Delsarte–Yudin bounds for 200 particles on the sphere S⁵ with the Yukawa repulsion exp(−3r)/r

N = 200 classical particles lie on the unit sphere in ℝ⁶, and r is the chord between two. The energy E sums exp(−3r)/r over all 19900 pairs, and E₀ is its minimum.

Bounds are rounded outwards (lower ones down, upper ones up). Gaps come from the printed bounds, and shares of the gap are rounded so that they add up.

Write exp(−3r)/r as f(t), with t = x·y = 1 − r²/2. The zonal polynomials of S⁵ are P₁ = t, P₂ = (6t² − 1)/5, P₃ = (8t³ − 3t)/5, P₄ = (80t⁴ − 48t² + 3)/35, P₅ = (24t⁵ − 20t³ + 3t)/7, P₆ = (112t⁶ − 120t⁴ + 30t² − 1)/21, … By the addition theorem, each structure factor S_k = 1 + (1/100) Σ_pairs P_k(t) is a sum of squares. For h = Σ c_k P_k,
E = 20000 c₀ − 100 h(1) + Σ_pairs (f − h) + 100 Σ_(k≥1) c_k S_k,
so E₀ ≥ 20000 c₀ − 100 h(1) if h ≤ f and c₁, c₂, … ≥ 0.

Where should h touch f? The uniform moments are ⟨t^j⟩ = 0, 1/6, 0, 1/16, 0, 1/32, 0, 7/384, 0, … If S₁ to S_m vanished, a particle's 199 partners would have Σ t^j = 200⟨t^j⟩ − 1 = −1, 97/3, −1, 23/2, −1, 21/4, −1, 127/48, −1, … up to j = m. Rule m, the Gauss or Radau quadrature for these sums, puts w partners at each root t of a polynomial. As f's derivatives are nonnegative, its Hermite interpolant there is an h ≤ f. Each has c_k ≥ 0, and proves E₀ ≥ 100 Σ w f. The last column is the rule's own 1 + Σ w P_(m+1)(t), which no real configuration can make negative. All entries are calculated from the unrounded t and w.
m | polynomial | t (w) | f(t) | lower bound | S_(m+1)
1 | 199t + 1 | −0.005 (199) | 0.01003 | 199 | −39
2 | (t + 1)(297t − 47) | −1 (28.05), 0.158 (170.95) | 0.001239, 0.01572 | 272 | −42
3 | 579t² + 15t − 94 | −0.416 (97.54), 0.390 (101.46) | 0.003813, 0.03296 | 371.6 | −14
4 | (t + 1)(376t² − 79t − 47) | −1 (7.07), −0.264 (115.08), 0.474 (76.86) | 0.001239, 0.005337, 0.04492 | 407.5 | −15
5 | 1384t³ + 120t² − 489t − 15 | −0.625 (41.51), −0.031 (107.85), 0.568 (49.64) | 0.002487, 0.009386, 0.06630 | 440.6 | −5.9
6 | (t + 1)(1580t³ − 264t² − 474t + 33) | −1 (2.3), −0.507 (58.32), 0.068 (98.53), 0.606 (39.85) | 0.001239, 0.003154, 0.01219, 0.07839 | 451.20 | −5.2
7 | 1230t⁴ + 350t³ − 633t² − 105t + 33 | −0.754 (16.58), −0.333 (68.4), 0.169 (81.69), 0.634 (32.34) | 0.001936, 0.004569, 0.01620, 0.08980 | 457.16 | −0.75
8 | (t + 1)(1320t⁴ + 260t³ − 660t² − 78t + 33) | −1 (0.44), −0.713 (20.14), −0.303 (68.12), 0.182 (78.73), 0.637 (31.57) | 0.001239, 0.002094, 0.004887, 0.01684, 0.09105 | 457.60 | 3.3
At m = 9, 216t⁵ + 840t⁴ + 100t³ − 420t² − 57t + 21 has a root outside (−1, 1). Rule 8 has S₁₀ = 5.0, S₁₁ = −2.5, S₁₂ = −0.85, S₁₃ = 1.8, S₁₄ = 1.7.

For an explicit h of degree 5, round the nodes to −0.6, −0.6, 0, 0, 0.6, 0.6 (doubled where h is tangent). Calculated unrounded and shown to 5 decimals, f's divided differences are
order 0: 0.00261, 0.00261, 0.01016, 0.01016, 0.0764, 0.0764
order 1: 0.00519, 0.01258, 0.02663, 0.11041, 0.35178
order 2: 0.01232, 0.02342, 0.13962, 0.40228
order 3: 0.0185, 0.09683, 0.43777
order 4: 0.06527, 0.28411
order 5: 0.18237
h = 0.00261 + 0.00519(t + 0.6) + 0.01232(t + 0.6)² + 0.0185(t + 0.6)²t + 0.06527(t + 0.6)²t² + 0.18237(t + 0.6)²t²(t − 0.6)
= 0.01016 + 0.02663t + 0.01863t² + 0.03118t³ + 0.17469t⁴ + 0.18237t⁵
= 0.02418 + 0.07252 P₁ + 0.10287 P₂ + 0.11447 P₃ + 0.07643 P₄ + 0.05319 P₅.
Here f − h = (t + 0.6)²t²(t − 0.6)² f⁽⁶⁾(ξ)/720 ≥ 0, h(1) = 0.4437 and E₀ ≥ 439.

Rule 8 violates S₁₁ ≥ 0. Linear programs go further, with h ≤ f proved in interval arithmetic.
degree | k > 8 held at S_k ≈ 0 | nearest shells t (w) with w ≥ 0.01, uncertified | lower bound | next S_k ≤ −0.002 (k ≤ 26) | seconds
11 | 11 | −0.249 (60.01), 0.194 (75.06), 0.639 (31.05) | 457.82 | S₁₂ = −1.6 | 0.1
12 | 11, 12 | −0.157 (45.19), 0.209 (69.35), 0.64 (30.58) | 457.98 | S₁₃ = −0.69 | 0.07
13 | 11, 12, 13 | −0.07 (37.32), 0.225 (62.84), 0.642 (30.1) | 458.16 | S₂₁ = −0.040 | 0.09
21 | 11, 12, 13, 21 | −0.073 (37.65), 0.225 (63.03), 0.642 (30.1) | 458.16 | – | 0.1

The best of 189 numerical descents has, numerically, 200 inequivalent sites, with t from −0.943 to 0.742. Its verified energy gives 458.16 ≤ E₀ ≤ 460.58. Random positions average 574.8, so the correlation energy (the amount that the upper bound saves) is 114.2. Relative to the correlation energy, the gap is 229% at degree 1, 165% at 2, 78% at 3, 46% at 4, 17% at 5, 8.2% at 6, 3.0% at 7, 2.6% at 8, 2.4% at 11, 2.3% at 12, 2.1% at 13 and 2.1% at 21.

Of the remaining gap of 2.42, Σ (f − h) supplies 56.4% (all shares are uncertified, and from unrounded values). Here the trial's pairs are assigned to the relaxed optimum's nearest shell in t:
r | partners, relaxed | partners, trial | share of gap
0.846 | 30.1 | 31.71 | 46.5%
1.245 | 63.0 | 59.54 | 6.6%
1.465 | 37.7 | 41.88 | 0.4%
1.652 | 47.3 | 41.12 | 0.2%
1.795 | 12.0 | 16.73 | 0.1%
1.899 | 8.90 | 8.02 | 2.6%
The S_k supply 43.6%, with 9.9% from those that the next table leaves out. Forbidding P_k at degree 21 adds the last column to the relative gap. A 0 means zero within the solvers' tolerance.
k | c_k | relaxed S_k | trial S_k | share of gap | loss
1 | 0.0771 | 0 | 3.0×10⁻⁷ | under 0.1% | 336%
2 | 0.119 | 0 | 0.00023 | 0.1% | 201%
6 | 0.0456 | 0 | 0.019 | 3.6% | 13%
7 | 0.0185 | 0 | 0.11 | 8.4% | 4.4%
8 | 0 | 0.30 | 1.2 | 0% | 0
9 | 0 | 3.7 | 2.8 | 0% | 0
10 | 0 | 2.4 | 1.4 | 0% | 0
11 | 0.00579 | 0 | 0.59 | 14.0% | 0.37%
13 | 0.00295 | 0 | 0.62 | 7.6% | 0.15%

No slack term can exceed the gap, so a ground state has every r ≥ 0.18 (by interval bounds on the last f − h; the trial's least is 0.718) and S₁ ≤ 2.42/(100c₁) ≤ 0.32, or |Σx| ≤ 8.0.